Half molecule, half atom: a lower bound for masses 1, 1 and 1/4 and charges −1, −1 and 2

In the 3D continuum (ħ = 1), three particles with masses 1, 1 and 1/4 and charges −1, −1 and 2 have
H = p₁²/2 + p₂²/2 + 2p₃² + 1/r₁₂ − 2/r₁₃ − 2/r₂₃.
E is the bottom of the spectrum at zero total momentum, with no exchange symmetry imposed.

Final and intermediate bounds are rounded outwards (lower ones down, upper ones up), with their coefficients and those of P rounded in the safe direction. Gaps come from the printed bounds.

1. The split. H is the sum of a molecule with 1 and 2 fixed and an atom with 3 fixed, so E is at least the sum of their lowest energies:
H′ = 2p₃² + 1.52(0.65/r₁₂ − 1/r₁₃ − 1/r₂₃),
H″ = p₁²/2 + p₂²/2 + 0.012/r₁₂ − 0.48/r₁₃ − 0.48/r₂₃.
By scaling, H′ is at least (1/4)·1.52² times the least value of ε + 0.65/R, where ε is the lowest level of h = −∇²/2 − 1/r₁ − 1/r₂ with centres R apart.

2. The molecule at a few distances. Put ξ = (r₁ + r₂)/R, η = (r₂ − r₁)/R, x = η² and ψ = (ξ + c)^σ·e^(−pξ)P(x), with σ = 2R/(2p) − 1. Then hψ/ψ + 2p²/R² = (GP/P − f)/(2r₁r₂), where y = 1/(ξ + c),
f = σ[2pc + σ + 1 − 2(p(c² − 1) + cσ)y + (σ − 1)(c² − 1)y²] and GP = (1 − x)(p²P − 2P′ − 4xP″) + 4xP′.
By Barta's inequality, P > 0 and GP ≥ P·max f prove that h is at least −2p²/R². P comes from the power series, and a polynomial is nonnegative on [0, 1] if its coefficients' running sums are.
R = 0.87, p = 0.76: σ = 1.74/1.52 − 1 ≈ 0.14474, and c = 0.93 gives f ≤ 0.3703 − 0.0092y + 0.0168y² ≤ 0.3703 for 0 < y ≤ 1/1.93. P = 1 + 0.103x has GP − 0.3703P = 0.0013 + 0.0617519x − 0.0594928x² ≥ 0. So R²ε ≥ −1.1552.
R = 1.4, p = 1.14: σ = 2.8/2.28 − 1 ≈ 0.22807, and c = 0.9 gives f ≤ 0.749 + 0.006y + 0.034y² ≤ 0.762 for 0 < y ≤ 1/1.9. P = 1 + 0.26x has GP − 0.762P = 0.0176 + 0.400176x − 0.337896x² ≥ 0. So R²ε ≥ −2.5992.
R = 2, p = 1.49: σ = 4/2.98 − 1 ≈ 0.34228, and c = 0.9 gives f ≤ 1.378 − 0.017y + 0.043y² ≤ 1.381 for 0 < y ≤ 1/1.9. P = 1 + 0.41x + 0.05x² has GP − 1.381P = 0.0191 − 0.016069x + 0.131714x² − 0.111005x³ ≥ 0. So R²ε ≥ −4.4402.
R = 4, p = 2.53: σ = 8/5.06 − 1 ≈ 0.58103, and c = 0.896 gives f ≤ 3.553 − 0.025y + 0.049y² ≤ 3.554 for 0 < y ≤ 1/1.896. P = 1 + 1.42x + 0.51x² + 0.08x³ has GP − 3.554P = 0.0069 + 0.041698x + 0.162641x² + 0.323293x³ − 0.512072x⁴ ≥ 0. So R²ε ≥ −12.8018.

3. Between them. R²ε is concave, since in units of R the operator R²h is linear in R. So it lies above its chords, and for U = ε + 0.65/R:
R ≤ 0.57: the united atom gives R²ε ≥ −2R², and U ≥ −0.860.
0.57 to 0.87: R²ε ≥ 0.310 − 1.685R, so U ≥ 0.310/R² − 1.035/R ≥ −0.864, with the minimum at R ≈ 0.599.
0.87 to 1.4: R²ε ≥ 1.215 − 2.725R, so U ≥ 1.215/R² − 2.075/R ≥ −0.886, with the minimum at R ≈ 1.17.
1.4 to 2: R²ε ≥ 1.697 − 3.069R, so U ≥ 1.697/R² − 2.419/R ≥ −0.863, with the minimum at R ≈ 1.40.
2 to 4: R²ε ≥ 3.921 − 4.181R, so U ≥ 3.921/R² − 3.531/R ≥ −0.795, with the minimum at R ≈ 2.22.
R ≥ 4: ε rises with R (Lieb and Simon), so U ≥ −12.8018/4² ≥ −0.801.
So H′ ≥ −(1/4)·1.52²·0.886 ≥ −0.5118.

4. The atom. Without 0.012/r₁₂ the ground state is exp(−0.48r₁₃ − 0.48r₂₃), at −0.1152 − 0.1152 = −0.2304, and the next level is 0.0864 higher. The bare ground state has ⟨r₁₂⟩ = 35/(16·0.48) = 875/192, so by Cauchy–Schwarz 0.012/r₁₂ is at least 0.012/(875/192) times its projector. That lifts this one state and leaves the next level where it is.
H″ ≥ −0.2304 + min(0.012/(875/192), 0.0864) ≥ −0.2278. Together, E ≥ −0.5118 − 0.2278 = −0.7396.

5. Bazley's bound on the whole of H. With p₃² dropped, the bare state exp(−2r₁₃ − 2r₂₃) has ⟨r₁₂⟩ = 35/32, and the same projection gives E ≥ −4 + min(1/(35/32), 3/2) = −108/35 ≥ −3.0858.

6. A trial state. Any state's mean energy bounds E from above. Put r₁₂ = x + y, r₁₃ = x + z, r₂₃ = y + z, with volume r₁₂r₁₃r₂₃ dx dy dz. For the weight exp(−αx − βy − γz), let Π = αβγ. In units of 1/Π³, the overlap (the integral of 1) is 2(α + β + γ)(αβ + αγ + βγ) − 4Π, and the integral of 1/r₁₂ is 2α²β² + (α + β + γ)Π. By parts, ψ = e^(−F) has ⟨p²⟩ = ⟨∇²F⟩/2. Between two exponentials with exponents a, b and a′, b′ at a particle, its p² gives (a + b)(a′ + b′) − (ab′ + a′b)(1 − cos θ), with θ the angle there, and the integral of 1 − cos θ₁ is 4α²(β + γ). Take ψ = φ + χ, with φ = exp(−2r₁₂ − 3r₁₃ − 7r₂₃) and χ = exp(−2r₁₂ − 7r₁₃ − 3r₂₃).
φ² has (α, β, γ) = (10, 18, 20), Π = 3600 and overlap 2·48·740 − 4·3600 = 56640. 1/r₁₂ gives 2·180² + 172800 = 237600, 1/r₁₃ gives 2·200² + 172800 = 252800 and 1/r₂₃ gives 2·360² + 172800 = 432000.
Then p₁² gives 2·237600 + 3·252800 = 1233600, p₂² gives 2·237600 + 7·432000 = 3499200 and p₃² gives 3·252800 + 7·432000 = 3782400. The kinetic energy is (1/2)·1233600 + (1/2)·3499200 + 2·3782400 = 9931200 and the net attraction is −237600 + 2·252800 + 2·432000 = 1132000.
φχ has (α, β, γ) = (14, 14, 20), Π = 3920 and overlap 2·48·756 − 4·3920 = 56896. 1/r₁₂ gives 2·196² + 188160 = 264992, 1/r₁₃ gives 2·280² + 188160 = 344960 and 1/r₂₃ gives 2·280² + 188160 = 344960. The three 1 − cos θ give 26656, 26656 and 44800.
Then p₁² gives 45·56896 − 20·26656 = 2027200, p₂² gives 45·56896 − 20·26656 = 2027200 and p₃² gives 100·56896 − 58·44800 = 3091200. The kinetic energy is (1/2)·2027200 + (1/2)·2027200 + 2·3091200 = 8209600 and the net attraction is −264992 + 2·344960 + 2·344960 = 1114848.
χ² mirrors φ², so φχ counts with the relative weight (45/49)³ ≈ 0.7745497. The sums are about 100709 for the norm, 16289900 for the kinetic energy and 1995510 for the attraction.
Multiplying the exponents by λ gives ⟨H⟩ ≤ 161.76λ² − 19.814λ. At λ ≈ 0.06125, E ≤ −19.814²/(4·161.76) ≤ −0.6067.

Result: −0.7396 ≤ E ≤ −0.6067. Relative to the trial state's total binding, 0.6067, the gaps are 21.9% (molecule plus atom) and 409% (Bazley). A large basis gives −0.6273 (uncertified), 0.1123 above the lower bound and 0.0206 below the upper.

Second case. Three particles with masses 1, 1 and 1/4 and charges −1, −1 and 4 have
H = p₁²/2 + p₂²/2 + 2p₃² + 1/r₁₂ − 4/r₁₃ − 4/r₂₃.

1. The split.
H′ = 2p₃² + 2.8(0.35/r₁₂ − 1/r₁₃ − 1/r₂₃),
H″ = p₁²/2 + p₂²/2 + 1/(50r₁₂) − 1.2/r₁₃ − 1.2/r₂₃.
By scaling, H′ is at least (1/4)·2.8² times the least value of ε + 0.35/R, where ε is the lowest level of h = −∇²/2 − 1/r₁ − 1/r₂ with centres R apart.

2. The molecule at a few distances.
R = 0.57, p = 0.525: σ = 1.14/1.05 − 1 ≈ 0.085714, and c = 0.95 gives f ≤ 0.1786 − 0.0051y + 0.0077y² ≤ 0.1786 for 0 < y ≤ 1/1.95. P = 1 + 0.048x has GP − 0.1786P = 0.001025 + 0.0170322x − 0.01323x² ≥ 0. So R²ε ≥ −0.55125.
R = 0.73, p = 0.653: σ = 1.46/1.306 − 1 ≈ 0.11792, and c = 0.94 gives f ≤ 0.2766 − 0.0082y + 0.0122y² ≤ 0.2766 for 0 < y ≤ 1/1.94. P = 1 + 0.0749x has GP − 0.2766P = 0.000009 + 0.0342116941x − 0.0319380341x² ≥ 0. So R²ε ≥ −0.852818.
R = 0.95, p = 0.82: σ = 1.9/1.64 − 1 ≈ 0.15854, and c = 0.93 gives f ≤ 0.4255 − 0.0116y + 0.0181y² ≤ 0.4255 for 0 < y ≤ 1/1.93. P = 1 + 0.12x has GP − 0.4255P = 0.0069 + 0.077228x − 0.080688x² ≥ 0. So R²ε ≥ −1.3448.
R = 1.3, p = 1.07: σ = 2.6/2.14 − 1 ≈ 0.21495, and c = 0.9 gives f ≤ 0.676 + 0.005y + 0.033y² ≤ 0.688 for 0 < y ≤ 1/1.9. P = 1 + 0.22x has GP − 0.688P = 0.0169 + 0.275618x − 0.251878x² ≥ 0. So R²ε ≥ −2.2898.
R = 1.8, p = 1.37: σ = 3.6/2.74 − 1 ≈ 0.31387, and c = 0.9 gives f ≤ 1.187 − 0.013y + 0.041y² ≤ 1.192 for 0 < y ≤ 1/1.9. P = 1 + 0.3424x + 0.0343x² has GP − 1.192P = 0.0001 + 0.00040976x + 0.06684151x² − 0.06437767x³ ≥ 0. So R²ε ≥ −3.7538.

3. Between them. R²ε is concave, since in units of R the operator R²h is linear in R. So it lies above its chords, and for U = ε + 0.35/R:
R ≤ 0.42: the united atom gives R²ε ≥ −2R², and U ≥ −1.167.
0.42 to 0.57: R²ε ≥ 0.202 − 1.323R, so U ≥ 0.202/R² − 0.973/R ≥ −1.172, with the minimum at R = 0.42.
0.57 to 0.73: R²ε ≥ 0.523 − 1.885R, so U ≥ 0.523/R² − 1.535/R ≥ −1.127, with the minimum at R ≈ 0.681.
0.73 to 0.95: R²ε ≥ 0.780 − 2.237R, so U ≥ 0.780/R² − 1.887/R ≥ −1.142, with the minimum at R ≈ 0.827.
0.95 to 1.3: R²ε ≥ 1.220 − 2.7R, so U ≥ 1.220/R² − 2.35/R ≥ −1.132, with the minimum at R ≈ 1.04.
1.3 to 1.8: R²ε ≥ 1.516 − 2.928R, so U ≥ 1.516/R² − 2.578/R ≥ −1.087, with the minimum at R = 1.3.
R ≥ 1.8: ε rises with R (Lieb and Simon), so U ≥ −3.7538/1.8² ≥ −1.159.
So H′ ≥ −(1/4)·2.8²·1.172 ≥ −2.298.

4. The atom. Without 1/(50r₁₂) the ground state is exp(−1.2r₁₃ − 1.2r₂₃), at −0.72 − 0.72 = −1.44, and the next level is 0.54 higher. The bare ground state has ⟨r₁₂⟩ = 35/(16·1.2) = 175/96, so by Cauchy–Schwarz 1/(50r₁₂) is at least 0.02/(175/96) times its projector.
H″ ≥ −1.44 + min(0.02/(175/96), 0.54) = −6252/4375 ≥ −1.430. Together, E ≥ −2.298 − 1.430 = −3.728.

5. Bazley's bound on the whole of H. With p₃² dropped, the bare state exp(−4r₁₃ − 4r₂₃) has ⟨r₁₂⟩ = 35/64, and the same projection gives E ≥ −16 + min(1/(35/64), 6) = −496/35 ≥ −14.172.

6. A trial state. Take ψ = φ + χ, with φ = exp(−r₁₂ − r₁₃ − 2r₂₃) and χ = exp(−r₁₂ − 2r₁₃ − r₂₃).
φ² has (α, β, γ) = (4, 6, 6), Π = 144 and overlap 2·16·84 − 4·144 = 2112. 1/r₁₂ gives 2·24² + 2304 = 3456, 1/r₁₃ gives 2·24² + 2304 = 3456 and 1/r₂₃ gives 2·36² + 2304 = 4896.
Then p₁² gives 3456 + 3456 = 6912, p₂² gives 3456 + 2·4896 = 13248 and p₃² gives 3456 + 2·4896 = 13248. The kinetic energy is (1/2)·6912 + (1/2)·13248 + 2·13248 = 36576 and the net attraction is −3456 + 4·3456 + 4·4896 = 29952.
φχ has (α, β, γ) = (5, 5, 6), Π = 150 and overlap 2·16·85 − 4·150 = 2120. 1/r₁₂ gives 2·25² + 2400 = 3650, 1/r₁₃ gives 2·30² + 2400 = 4200 and 1/r₂₃ gives 2·30² + 2400 = 4200. The three 1 − cos θ give 1100, 1100 and 1440.
Then p₁² gives 6·2120 − 3·1100 = 9420, p₂² gives 6·2120 − 3·1100 = 9420 and p₃² gives 9·2120 − 5·1440 = 11880. The kinetic energy is (1/2)·9420 + (1/2)·9420 + 2·11880 = 33180 and the net attraction is −3650 + 4·4200 + 4·4200 = 29950.
χ² mirrors φ², so φχ counts with the relative weight (24/25)³ = 0.884736. The sums are about 3987.64 for the norm, 65931.5 for the kinetic energy and 56449.8 for the attraction.
Multiplying the exponents by λ gives ⟨H⟩ ≤ 16.534λ² − 14.156λ. At λ ≈ 0.4281, E ≤ −14.156²/(4·16.534) ≤ −3.030.

Result: −3.728 ≤ E ≤ −3.030. Relative to the trial state's total binding, 3.030, the gaps are 23.0% (molecule plus atom) and 368% (Bazley). A large basis gives −3.100 (uncertified).